Bounds on the magnetization of the ionic Hubbard model on the sawtooth chain at n = 1

Spin-½ electrons move on an infinite one-dimensional lattice with sites A and B in each cell. Each cell's bonds, with the far end's cell offset in brackets, are of two types:
  α (base): A–A(1), with t = 1
  β (teeth): A–B, B–A(1), with t = 0.7
Coordination numbers are 4 for A, and 2 for B.

  H = −Σ_bonds t T_ij + Σ_sites [U d_i + ε n_i],

with T_ij = Σ_σ (c†_iσ c_jσ + h.c.), n_i = n_i↑ + n_i↓ and d_i = n_i↑ n_i↓. Here U = 4; ε = −0.5 on A; ε = 0.5 on B. There is n = 1 electron per site. Let m be twice the total Sᶻ per site, and e(m) the lowest energy per site at that m. How large can m be in a ground state, with and without a field term −b m?

Bounds are rounded outwards (lower ones down, upper ones up), the lines' intercepts down and trial values Φ up. Percentages come from the printed numbers, and the percentage of saturation is rounded up.

Lower bounds come from Anderson's argument. In a symmetry-averaged state equivalent terms have equal means, so one cell of H − μ Σ n_i − 2bSᶻ has the same mean as any cluster operator h with the same total coefficient for each type of term. That mean is at least the lowest level of h over all particle numbers. The coefficients are optimized on the sites A0 B0 A1 A2, and then on A0 B0 A1 B1 A2 B2 A3, there with T_ij and S_i·S_j allowed on further pairs (S_i the spin at i), in 4 s a point. Sites are named by position, so B1 is site B of cell 1. Upper bounds are from matrix-product states of bond dimension up to 56. The gap between the two is given relative to the energy 0.466 that the lowest trial state gains over uncorrelated sites, filled at random so as to minimize just the on-site terms. These have energy 0.

At m = 1/4, with sites numbered from 1 as listed, the coefficients on four sites, at μ = 2.37 and b = 0.01, round to
  h = −0.72 T_13 − 0.28 T_34 − 0.6 T_12 − 0.8 T_23 + 1.21 d_1 + 2.83 d_3 − 0.04 d_4 + 4 d_2 − 1.07 n_1 − 1.87 n_3 + 0.07 n_4 − 1.87 n_2 − 0.02 Sᶻ_1 − 0.02 Sᶻ_3 + 0.02 Sᶻ_4 − 0.02 Sᶻ_2.
With 0, 1, 2, … electrons the lowest levels are about 0.00, −3.12, −5.52, −5.903, −5.907, −5.907, −5.42, −4.05, −1.48. The proved minimum gives e ≥ [−5.9074 + 2.37 × 2 + 0.01 × 0.5]/2 ≥ −0.582. A separate certificate, not shown, has less rounded coefficients, and its own minimum over all particle numbers gives −0.581.

At m = 3/4, the coefficients on four sites, at μ = 0.81 and b = 1.2, round to
  h = −0.6 T_13 − 0.4 T_34 − 0.67 T_12 − 0.73 T_23 + 0.85 d_1 + 2.99 d_3 + 0.16 d_4 + 4 d_2 − 0.17 n_1 − 1.2 n_3 + 0.06 n_4 − 0.31 n_2 − 0.82 Sᶻ_1 − 1.19 Sᶻ_3 − 0.39 Sᶻ_4 − 2.4 Sᶻ_2.
The levels are about 0.00, −2.79, −3.80, −4.021, −4.020, −3.73, −3.00, −0.39, 4.76. The proved minimum gives e ≥ [−4.0212 + 0.81 × 2 + 1.2 × 1.5]/2 ≥ −0.301. A separate certificate with less rounded coefficients gives −0.300.

The table's other lower bounds, including all those on 7 sites, come from separate certificates that are not shown. Unless stated otherwise, what follows uses the better lower bound in each row. Full polarization is m = 1. Each certificate holds at every m, as a line of slope b below e(m).
m | lower bound, 4 sites | lower bound, 7 sites | upper bound | gap | the better bound's line
0 | −0.581 | −0.496 | −0.466 | 6.4% | −0.496
1/4 | −0.581 | −0.489 | −0.444 | 9.7% | −0.502 + 0.051m
1/3 | −0.579 | −0.484 | −0.439 | 9.7% | −0.506 + 0.064m
1/2 | −0.526 | −0.459 | −0.406 | 11% | −0.717 + 0.515m
2/3 | −0.400 | −0.345 | −0.312 | 7.1% | −0.879 + 0.801m
3/4 | −0.300 | −0.274 | −0.244 | 6.4% | −1.095 + 1.094m
The fully polarized state is a single product state, with e(1) = 0 exactly.

Without a field, no line may lie above a trial energy at the ground state's m. Here the state with m = 0 reaches −0.466, so m ≤ (−0.466 + 0.717)/0.515 ≤ 0.49. That is 49% of saturation at most. By convexity and spin reversal e(0) is the minimum, so full polarization costs at least 0.000 + 0.466 = 0.466 and at most 0.000 + 0.496 = 0.496 per site. To beat the state with m = 3/4, saturation needs b ≥ (0.000 + 0.244)/0.25 ≥ 0.976.

In a field, m minimizes e − bm. A line a + sm and a trial value Φ of e − bm then require a + (s − b)m ≤ Φ.
  At b = 0.2 the state with m = 1/2 reaches −0.506, so m ≥ (−0.506 + 0.496)/(0 − 0.2) ≥ 0.05 and m ≤ (−0.506 + 0.879)/(0.801 − 0.2) ≤ 0.63.
  At b = 0.4 the state with m = 1/2 reaches −0.606, so m ≥ (−0.606 + 0.502)/(0.051 − 0.4) ≥ 0.29 and m ≤ (−0.606 + 0.879)/(0.801 − 0.4) ≤ 0.69.
  At b = 0.7 the state with m = 2/3 reaches −0.778, so m ≥ (−0.778 + 0.506)/(0.064 − 0.7) ≥ 0.42 and m ≤ (−0.778 + 1.095)/(1.094 − 0.7) ≤ 0.81.
  At b = 0.9 the state with m = 3/4 reaches −0.919, so m ≥ (−0.919 + 0.717)/(0.515 − 0.9) ≥ 0.52 and m ≤ (−0.919 + 1.095)/(1.094 − 0.9) ≤ 0.91.

Convexity also brackets the field that holds a given m between chords (lower limits under 0.01 are left out):
  m = 1/4: b ≤ (−0.406 + 0.489)/0.25 ≤ 0.34
  m = 1/3: b ≤ (−0.406 + 0.484)/(1/6) ≤ 0.47
  m = 1/2: b ≥ (−0.459 + 0.466)/0.5 ≥ 0.01 and b ≤ (−0.244 + 0.459)/0.25 ≤ 0.86
  m = 2/3: b ≥ (−0.345 + 0.406)/(1/6) ≥ 0.36 and b ≤ (0.000 + 0.345)/(1/3) ≤ 1.04
  m = 3/4: b ≥ (−0.274 + 0.406)/0.25 ≥ 0.52 and b ≤ (0.000 + 0.274)/0.25 ≤ 1.10